Thermal magnetization of the spin-½ Ising model in a tilted field on the alternating chain at T = 3

The infinite alternating chain has sites A and B in each cell (x). With a bare letter meaning cell 0, the bonds of type 1 are the translates of A–B; those of type 2 are the translates of A–B(−1). Each site has Pauli matrices X, Y, Z, and H is the sum of −ZᵢZⱼ over bonds of type 1, (1/2) ZᵢZⱼ over bonds of type 2 and −2 Xᵢ − Zᵢ over sites. Bound ⟨Z₁⟩, where spin 1 is on A, in any equilibrium state at temperature T = 3 that has all of H's symmetries.

Bounds are rounded outwards (lower ones down, upper ones up), unless marked "about". Gaps come from the printed numbers.

In equilibrium no local operator a can lower the free energy, which gives the energy–entropy balance ⟨a†[H,a]⟩/T ≥ ⟨a†a⟩ ln(⟨a†a⟩/⟨aa†⟩). The right side is convex, and so at least its tangent (1 + t)⟨a†a⟩ − c⟨aa†⟩ whenever c ≥ eᵗ.

Number the nearby sites 2 = B, 3 = B(−1), 4 = A(1). Then [H, X₁] = −2iY₁Z₂ + iY₁Z₃ − 2iY₁ and [H, Z₁] = 4iY₁, and so on. Symmetry, with complex conjugation, reduces the averages needed below to m₁ = ⟨Z₁⟩, m₂ = ⟨X₁⟩, m₃ = ⟨X₁Z₂⟩, m₄ = ⟨Y₁Y₂⟩, m₅ = ⟨Z₁Z₂⟩, m₆ = ⟨Z₁Z₃⟩, m₇ = ⟨X₁Z₃⟩, m₈ = ⟨Z₁X₂Z₃⟩, m₉ = ⟨X₂Z₃⟩, m₁₀ = ⟨Z₁Z₂Z₃⟩, m₁₁ = ⟨X₁Z₂Z₃⟩, m₁₂ = ⟨X₁X₂⟩, m₁₃ = ⟨X₁X₂Z₃⟩ and m₁₄ = ⟨Y₁Y₂Z₃⟩. Each inequality is scaled to whole numbers.

For a lower bound:
a = X₂ + iY₂ + X₁X₂ + iY₁X₂ has ⟨a†a⟩ = 4 − 4m₁ + 2m₂ − 2m₃, ⟨aa†⟩ = 4 + 4m₁ + 2m₂ + 2m₃ and ⟨a†[H,a]⟩ = −8 + 16m₁ + 8m₃ − 4m₄ − 4m₅ − 6m₆ + m₇ − 2m₈ + 2m₉ + 2m₁₀ − m₁₁, and with t = 0, c = 1 gives −8 + 40m₁ + 20m₃ − 4m₄ − 4m₅ − 6m₆ + m₇ − 2m₈ + 2m₉ + 2m₁₀ − m₁₁ ≥ 0.
a = X₂ + iY₂ − Z₂ has ⟨a†a⟩ = 3 − 2m₁ − 2m₂, ⟨aa†⟩ = 3 + 2m₁ + 2m₂ and ⟨a†[H,a]⟩ = −12 + 6m₁ + 10m₂ + 2m₃ + 4m₅ − 2m₆ − m₇, and with t = −1/2, c = 5/8 gives −87 + 102m₁ + 134m₂ + 16m₃ + 32m₅ − 16m₆ − 8m₇ ≥ 0.
The positive operator (1 − X₃)(1 + Z₁) gives 1 + m₁ − m₂ − m₇ ≥ 0.
Stationarity, ⟨[H, Y₁Z₂]⟩ = 0, gives 2m₂ + 2m₃ + 4m₄ − 4m₅ − m₁₁ = 0.
Stationarity, ⟨[H, Y₂]⟩ = 0, gives 4m₁ − 2m₂ − 2m₃ + m₇ = 0.
Added with weights 7, 2, 85, 7, 93, these make −145 + 941m₁ + 11m₂ + 8m₅ − 74m₆ − m₇ − 14m₈ + 14m₉ + 14m₁₀ − 14m₁₁ ≥ 0. As no m exceeds 1 in size, m₁ ≥ −5/941, about −0.005.

For an upper bound:
a = X₂ − iY₂ − Z₂ has ⟨a†a⟩ = 3 + 2m₁ + 2m₂, ⟨aa†⟩ = 3 − 2m₁ − 2m₂ and ⟨a†[H,a]⟩ = 12 + 10m₁ + 10m₂ + 2m₃ + 4m₅ − 2m₆ − m₇, and with t = 3/2, c = 9/2 gives 30 − 32m₁ − 32m₂ + 2m₃ + 4m₅ − 2m₆ − m₇ ≥ 0.
The positive operator (1 − X₁Z₂)(1 + Y₁Y₂) gives 1 − 2m₃ + m₄ ≥ 0.
The positive operator (1 − X₃)(1 − Z₁) gives 1 − m₁ − m₂ + m₇ ≥ 0.
Stationarity, ⟨[H, X₁Y₂]⟩ = 0, gives −4m₃ − 2m₄ + 2m₁₂ − m₁₃ + m₁₄ = 0.
Stationarity, ⟨[H, Y₂]⟩ = 0, gives −4m₁ + 2m₂ + 2m₃ − m₇ = 0.
Added with weights 1, 16, 33, 8, 32, these make 79 − 193m₁ − m₂ + 2m₃ + 4m₅ − 2m₆ + 16m₁₂ − 8m₁₃ + 8m₁₄ ≥ 0. As no m exceeds 1 in size, m₁ ≤ 120/193, about 0.622.

Imposing this for every a on k connected sites, at 12 equally spaced t up to ±2.2, with stationarity and positive density matrices on k + 1 sites, is a semidefinite program. Gaps are relative to a 14-site cluster's uncertified 0.30.
k | shapes of k sites | unknown averages | m₁ ≥ | m₁ ≤ | gap | time
1 | 1 | 10 | 0.031 | 0.465 | 145% | 0.3 s
2 | 2 | 29 | 0.264 | 0.326 | 21% | 0.3 s
3 | 1 | 115 | 0.289 | 0.308 | 6.3% | 2 s

At k = 3, the range is [−0.338, 0.490] without the balance inequalities, [0.289, 0.490] with only the negative t, [0.183, 0.308] with only the positive t, and [0.285, 0.311] with four t up to ±1.8. Leaving out stationarity gives [0.249, 0.346]. At other temperatures, with the t spaced to suit, it is [0.084, 0.087] at T = 12, [0.164, 0.171] at T = 6, [0.414, 0.438] at T = 3/2 and [0.471, 0.487] at T = 3/4.